Shooting with a truncated series for a Coulomb-plus-quadratic potential on the half-line

(a) A particle on the half-line x > 0, with ψ(0) = 0, has H = −d²/dx² + V with V = x² − 10/x (ħ²/2m = 1). E₀ is its lowest energy. Enclose E₀ with a few terms of a Taylor series.
(b) As in (a), with V = 9x² − 10/x.

(a) Writing ψ = xf(x) makes f a radial function in 3 dimensions, with ∇²f = f″ + 2f′/x and weight x².

Solve (H − E)Pφ = 0 by a series P = Σcₙxⁿ with c₀ = 1, and cut it off, leaving (H − E)Pφ = Rφ. If P > 0 and R ≥ 0, Barta's inequality gives E₀ ≥ E. If R ≤ 0 up to a first zero of P, then Pφ cut off there is a trial state, and E₀ ≤ E.

With E = −249/10 and φ = e^(−6x), n(n + 1)cₙ = (12n − 10)cₙ₋₁ − (111/10)cₙ₋₂ + cₙ₋₄. So c₁ = 2/2 = 1, c₂ = (14 − 111/10)/6 = 29/60 and c₃ = (377/30 − 111/10)/12 = 11/90. Stopping there,
  P = 11x³/90 + 29x²/60 + x + 1 > 0
  R = 11x⁵/90 + 29x⁴/60 − 107x³/300 + 503x²/1800 = x²(x − 1/2)²(11x/90 + 109/180) + 131x³/600 + 461x²/3600 ≥ 0
so E₀ ≥ −249/10 = −24.9.

With E = −124/5 and φ = e^(−9x/2), n(n + 1)cₙ = (9n − 10)cₙ₋₁ + (91/20)cₙ₋₂ + cₙ₋₄. So c₁ = (−1)/2 = −1/2, c₂ = (−4 + 91/20)/6 = 11/120 and c₃ = (187/120 − 91/40)/12 = −43/720. Stopping there,
  P(2) = 1 − 1 + 11/30 − 43/90 < 0
  −R = 43x⁵/720 − 11x⁴/120 + 11113x³/14400 + 977x²/7200 = (43/720)x³(x − 33/43)² + 456079x³/619200 + 977x²/7200 ≥ 0 up to x = 2
so E₀ ≤ −124/5 = −24.8.

So −24.900 ≤ E₀ ≤ −24.800, a gap of 0.40% of the kinetic energy (25.2). Numerically (uncertified) E₀ ≈ −24.8810. On the same scale the lower bound misses it by 0.075%, and the upper by 0.32%.

(b) With E = −25 and φ = e^(−5x), n(n + 1)cₙ = (10n − 10)cₙ₋₁ + 9cₙ₋₄. So c₁ = 0/2 = 0 and c₂ = 0/6 = 0. Stopping there,
  P = 1 > 0
  R = 9x² ≥ 0
so E₀ ≥ −25.

With E = −24 and φ = e^(−9x/2), n(n + 1)cₙ = (9n − 10)cₙ₋₁ + (15/4)cₙ₋₂ + 9cₙ₋₄. So c₁ = (−1)/2 = −1/2, c₂ = (−4 + 15/4)/6 = −1/24, c₃ = (−17/24 − 15/8)/12 = −31/144 and c₄ = (−403/72 − 5/32 + 9)/20 = 187/1152. Stopping there,
  P = 187x⁴/1152 − 31x³/144 − x²/24 − x/2 + 1 = (x − 3/2)²(187x²/1152 + 313x/1152 + 209/512) + 29x/256 + 167/2048 > 0
  R = 187x⁶/128 − 31x⁵/16 + 359x⁴/1536 + 431x³/1152 = (187/128)x⁴(x − 3/4)² + (65/256)x³(x − 6/5)² + 131x⁴/6144 + 49x³/5760 ≥ 0
so E₀ ≥ −24.

With E = −119/5 and φ = e^(−5x), n(n + 1)cₙ = (10n − 10)cₙ₋₁ − (6/5)cₙ₋₂ + 9cₙ₋₄. So c₁ = 0/2 = 0, c₂ = (−6/5)/6 = −1/5 and c₃ = (−4)/12 = −1/3. Stopping there,
  P(2) = 1 − 4/5 − 8/3 < 0
  −R = 3x⁵ + 9x⁴/5 − 2x³/5 + 19x²/25 = (1/19)x²(x − 19/5)² + 3x⁵ + 166x⁴/95 ≥ 0 up to x = 2
so E₀ ≤ −119/5 = −23.8.

So −24.000 ≤ E₀ ≤ −23.800, a gap of 0.74% of the kinetic energy (26.9). Numerically (uncertified) E₀ ≈ −23.9863. On the same scale the lower bounds −25.000 and −24.000 miss it by 3.8% and 0.051%, and the upper by 0.69%.